Gap of a frustration-free condensate with 4 modes

N bosons with annihilators a, b, c, d have the Hamiltonian H/N, where H = 2B₁†B₁ + 2B₂†B₂ + B₃†B₃ + 2B₄†B₄ + 2B₅†B₅ + B₆†B₆ + B₇†B₇ and
B₁ = ac − ad
B₂ = ac − b²
B₃ = ad − b²
B₄ = bc − bd
B₅ = c² − cd
B₆ = c² − d²
B₇ = cd − d²
Bound the least nonzero level Δ as N → ∞.

All bounds are rounded outwards (lower ones down, upper ones up). The percentage width comes from the printed bounds.

H is a sum of positive terms hᵢⱼ, one for each pair of particles. On monomials in the creation operators it acts by differentiation, and is an integer matrix. It conserves n(b) + 2n(c) + 2n(d). Two particles: H = [[4,−2,−4], [−2,3,−2], [−2,−1,6]] on ac,ad,b²; H = [[2,−2], [−2,2]] on bc,bd; H = [[6,−2,−2], [−4,3,−2], [−2,−1,4]] on c²,cd,d²; and H = 0 on any other pair. So a pair term has norm 8.

Upper bounds. A condensate φ on which every B vanishes has zero energy. Move one boson to an eigenvector of the weighted sum of ∇B∇Bᵀ/|φ|². That state is an eigenstate of H/N up to an error of order 1/√N, so each nonzero eigenvalue x is at least Δ. A search for condensates with low x gave these examples. By amplitudes a:b:c:d,
1:0:0:0 has [[0,0,0,0], [0,0,0,0], [0,0,4,−2], [0,0,−2,3]], x²(x² − 7x + 8) = 0, so Δ ≤ (7 − √17)/2 ≤ 1.43845.
0:0:1:1 has [[3,0,0,0], [0,0,0,0], [0,0,7,−7], [0,0,−7,7]]/2, x²(2x − 3)(x − 7) = 0, so Δ ≤ 3/2.
1:6:36:36 has [[3888,−1296,72,36], [−1296,432,−24,−12], [72,−24,9148,−9146], [36,−12,−9146,9147]]/2629, x²(6911641x² − 59454835x + 79054640) = 0, so Δ ≤ 1.644.
1:1:1:1 has [[3,−6,2,1], [−6,12,−4,−2], [2,−4,13,−11], [1,−2,−11,12]]/4, x²(16x² − 160x + 385) = 0, so Δ ≤ (20 − √15)/4 ≤ 4.032.
1:2:4:4 has [[48,−48,8,4], [−48,48,−8,−4], [8,−8,124,−122], [4,−4,−122,123]]/37, x²(1369x² − 12691x + 23920) = 0, so Δ ≤ 2.633.

Lower bounds. H² sums products of pair terms that coincide (≥ 0), share one particle (T) or are disjoint (R ≥ 0). If T + tR ≥ κH for n particles and some fixed t, averaging over the n-subsets of N particles gives T + tR(n − 3)/(N − 3) ≥ κH(N − 2)/(n − 2). For large N the left side is at most H², so Δ ≥ κ/(n − 2). For n = 3, κ is the least generalized eigenvalue away from the zero mode. On the classes of connected states on which H acts:
a²c,a²d,ab²: H = [[8,−4,−4], [−4,6,−2], [−4,−2,6]], T = [[40,−28,−12], [−28,26,2], [−12,2,10]], κ² − 7κ + 8 = 0, κ = (7 − √17)/2
abc,abd,b³: H = [[6,−4,−12], [−4,5,−6], [−2,−1,18]], T = [[40,−14,−156], [−14,24,−60], [−26,−10,216]], 7κ² − 116κ + 382 = 0, κ = (58 − √690)/7
ac²,acd,ad²,b²c,b²d: H = [[14,−4,−2,−4,0], [−8,10,−6,−2,−4], [−2,−3,10,0,−2], [−4,−1,0,10,−4], [0,−2,−2,−4,10]], T = [[144,−60,−8,−52,36], [−120,98,−70,18,−24], [−8,−35,74,22,−18], [−52,9,22,72,−60], [36,−12,−18,−60,66]], 575κ⁴ − 16515κ³ + 157317κ² − 548609κ + 494628 = 0, κ = 1.3596
bc²,bcd,bd²: H = [[10,−4,−2], [−8,7,−6], [−2,−3,8]], T = [[72,−38,4], [−76,64,−52], [4,−26,48]], 19κ² − 268κ + 860 = 0, κ = 4.9369
c³,c²d,cd²,d³: H = [[18,−4,−2,0], [−12,12,−6,−6], [−6,−6,10,−6], [0,−2,−2,12]], T = [[240,−76,−16,36], [−228,154,−58,−60], [−48,−58,100,−78], [36,−20,−26,102]], κ³ − 32κ² + 323κ − 1024 = 0, κ = 6.5567
So Δ ≥ 1.35.
For n = 4, t = 1, κ is the least generalized eigenvalue away from the zero mode. On the worst classes of connected states on which H acts:
a³c,a³d,a²b²: H = [[12,−6,−4], [−6,9,−2], [−6,−3,6]], T + R = [[120,−84,−24], [−84,78,4], [−36,6,20]], κ² − 14κ + 32 = 0, κ = 7 − √17
a²bc,a²bd,ab³: H = [[10,−6,−12], [−6,8,−6], [−4,−2,18]], T + R = [[120,−56,−192], [−56,74,−54], [−64,−18,246]], 11κ² − 257κ + 1436 = 0, κ = 9.249
a²c²,a²cd,a²d²,ab²c,ab²d,b⁴: H = [[22,−6,−2,−4,0,0], [−12,17,−10,−2,−4,0], [−2,−5,16,0,−2,0], [−8,−2,0,14,−6,−24], [0,−4,−4,−6,13,−12], [0,0,0,−2,−1,36]], T + R = [[432,−180,0,−96,52,96], [−360,326,−244,20,−52,96], [0,−122,236,30,−28,24], [−192,20,60,226,−104,−912], [104,−52,−56,−104,164,−384], [16,8,4,−76,−32,1080]], κ = 3.953
abc²,abcd,abd²,b³c,b³d: H = [[18,−6,−2,−12,0], [−12,14,−10,−6,−12], [−2,−5,14,0,−6], [−4,−1,0,24,−6], [0,−2,−2,−6,24]], T + R = [[328,−136,12,−360,156], [−272,270,−190,18,−252], [12,−95,194,90,−138], [−120,3,30,504,−252], [52,−42,−46,−252,486]], κ = 9.904
ac³,ac²d,acd²,ad³,b²c²,b²cd,b²d²: H = [[30,−6,−2,0,−4,0,0], [−18,23,−10,−6,−2,−4,0], [−6,−10,20,−12,0,−2,−4], [0,−2,−4,21,0,0,−2], [−6,−1,0,0,20,−6,−2], [0,−4,−2,0,−12,17,−10], [0,0,−2,−3,−2,−5,18]], T + R = [[816,−252,−24,60,−152,52,16], [−756,610,−304,−96,44,−92,96], [−72,−304,454,−372,76,−4,−72], [60,−32,−124,396,8,26,−52], [−228,22,38,12,376,−176,0], [156,−92,−4,78,−352,334,−280], [24,48,−36,−78,0,−140,292]], κ = 2.831
So Δ ≥ 1.41.

Lower bounds on Δ as n grows. Knabe's version uses only the n-particle gap ε and the pair term's norm, and the other columns are κ/(n − 2):
n | largest matrix | gap ε of H ≥ | Knabe (ε − 8)/(n − 2) | t = 0 | t = 1 | t = 100 | seconds
3 | 5 | 8 | none | 1.359 | 1.359 | 1.359 | 0.06
4 | 7 | 9.725 | 69/80 | 1.407 | 1.415 | 1.4320 | 0.09
5 | 9 | 11.25 | 13/12 | 1.4286 | 1.43844 | 1.43844 | 0.1
7 | 15 | 14.2 | 31/25 | 1.43844 | 1.43844 | 1.43844 | 0.1
10 | 26 | 18.55 | 1.31 | 1.43844 | 1.43844 | 1.43844 | 0.2
15 | 51 | 25.77 | 1.36 | 1.43844 | 1.43844 | 1.43844 | 0.4
25 | 126 | 40.17 | 1.39 | 1.43844 | 1.43844 | 1.43844 | 2

So 1.43844 ≤ Δ ≤ 1.43845, a width of under 0.001% of the upper bound. A worst state (uncertified) at n = 25, t = 100 has mean composition 96:1:1:2%, against 100:0:0:0% for the best condensate above.